Free energy of the hard-core lattice gas on the edge-decorated triangular lattice with two types of bond

The infinite edge-decorated triangular lattice has sites A, B, C and D in each cell (x,y). With a bare letter meaning cell 0, the bonds of type 1 are the translates of A–B, B–C(1,−1) and B–D; those of type 2 are the translates of A–B(−1,0), B–C and B–D(0,−1). Each site holds n = 0 or 1 particles. The Boltzmann weight has a factor (1 − nᵢnⱼ) for each bond of type 1 and 10^(nᵢnⱼ) for each bond of type 2. Z sums these weights on a box of N sites with free boundaries. Bound p = lim (ln Z)/N, which is −βf per site.

Bounds are rounded outwards (lower ones down, upper ones up). Gaps and percentages come from the printed numbers.

Label sublattices by x − y mod 3, and give the states 0, 1 independent probabilities (1, 0) on A₀, B₁, B₂, C₂ and D₀; (1/10, 9/10) on A₁, C₀ and D₁; (1/2, 1/2) on A₂, C₁ and D₂; (0, 1) on B₀, which breaks no exclusion. By Gibbs–Bogoliubov, p is at least any state's entropy plus its mean log weight, here 0.2546 + (9/40) ln 10, so p ≥ 0.7726.

Order the sites by y, then x, then letter, and write the weight as a product of one factor W per site, which depends on that site and on a few earlier ones, its shield. Summing over the last site turns its W into a number R(shield), and so on backwards, so each site multiplies Z by between min R and max R. Moving a positive factor from some sites in one W to their translates in another leaves p unchanged, and can make R more even. Each site is numbered 0, and its shield 1, 2, … is the first k of its list, but always includes those before the semicolon, with which it interacts.
A: B(−1,0); C(1,−1), D(0,−1), D(−1,0), C(2,−1), D(1,−1), C(3,−1), D(2,−1), C(−1,0), D(−2,0)
B: A, C(1,−1), D(0,−1); D(−1,0), C(2,−1), D(1,−1), C(3,−1), D(2,−1), C(−1,0), D(−2,0)
C: B; D(−1,0), C(−1,0), D(−2,0), C(2,−1), D(1,−1), C(−2,0), D(−3,0), C(3,−1), D(2,−1)
D: B; C, D(−1,0), C(2,−1), D(1,−1), C(3,−1), D(2,−1), C(−1,0), D(−2,0), C(4,−1)
States that break an exclusion within the shield cannot occur, and are left out.

With nothing moved, only the sites that interact with site 0 matter.
A: W = 10^(n₀n₁), so R(0) = 2, R(1) = 1 + 10 = 11.
B: W = (1 − n₀n₁)(1 − n₀n₂) · 10^(n₀n₃), so R(000) = 2, R(001) = 1 + 10 = 11, and otherwise R = 1.
C: W = 10^(n₀n₁), so R(0) = 2, R(1) = 1 + 10 = 11.
D: W = (1 − n₀n₁), so R(0) = 2, R(1) = 1.
Hence 2 × 1 × 2 × 1 ≤ e^(4p) ≤ 11 × 11 × 11 × 2, and 0.346 ≤ p ≤ 1.972.

At k = 1, move factors from 1 of A to 0 of B; 1 of B to 0 of A; 2 of B to 0 of C; 3 of B to 0 of D; 1 of C to 0 of B and 1 of D to 0 of B.
A: W = 10^(n₀n₁) · (2/5)^n₁ · (4/19)^n₀, so R(0) = 1 + 4/19 = 23/19, R(1) = 2/5 + 16/19 = 118/95.
B: W = (1 − n₀n₁)(1 − n₀n₂) · 10^(n₀n₃) · (5/2)^(2n₀) · (19/4)^(n₁ + n₂) · (4/5)^n₃ · (4/9)^n₀, so R(000) = 1 + 25/9 = 34/9, R(001) = 4/5 + 200/9 = 1036/45, R(010) = R(100) = 19/4, R(011) = R(101) = 19/5, R(110) = 361/16, R(111) = 361/20.
C: W = 10^(n₀n₁) · (4/19)^n₀ · (2/5)^n₁, so R(0) = 1 + 4/19 = 23/19, R(1) = 2/5 + 16/19 = 118/95.
D: W = (1 − n₀n₁) · (5/4)^n₀ · (9/4)^n₁, and R = 1 + 5/4 = 9/4 always.
Hence 23/19 × 34/9 × 23/19 × 9/4 ≤ e^(4p) ≤ 118/95 × 1036/45 × 118/95 × 9/4, and 0.630 ≤ p ≤ 1.096.

Next, arbitrary moved factors are optimized for each side separately, the lower one by a local search. The upper bound is then the Markov entropy decomposition, which replaces the entropy per site by that of a site given its shield. Gaps are relative to Δ ≈ 0.829, the midpoint of the best bounds.
k | shield states | p ≥ | p ≤ | gap/Δ | time
1 | 14 | 0.649 | 1.035 | 47% | 0.06 s
2 | 20 | 0.719 | 0.961 | 29% | 0.05 s
3 | 32 | 0.743 | 0.940 | 24% | 0.06 s
4 | 60 | 0.779 | 0.878 | 12% | 0.1 s
6 | 240 | 0.811 | 0.844 | 4.0% | 0.1 s
8 | 960 | 0.816 | 0.840 | 2.9% | 0.5 s
10 | 3,840 | 0.8261 | 0.8321 | 0.72% | 18 s

The table's lower bounds first beat the product state's at k = 4. The Bethe approximation, 0.8462, lies 1.7% of Δ above the best upper bound. At k = 6, the upper bound is 1.972 with nothing moved, 1.035 with one-site factors, 0.875 with pairs, 0.846 with triples and 0.844 with four-site factors, as with all factors.

The local distribution that attains the k = 10 upper bound has, uncertified, ⟨nᵢnⱼ⟩ = 0.265 on type 2 and ⟨nᵢ⟩ = 0.418, against 0.300 and 0.433 in the product state. With an added weight w^(nᵢ) for each site, w = 5/6 gives p ≤ 0.7574 and w = 6/5 gives p ≤ 0.9096. As p is convex in ln w, with slope ⟨nᵢ⟩, chords to p ≥ 0.8261 prove 0.376 ≤ ⟨nᵢ⟩ ≤ 0.458, averaged over sites.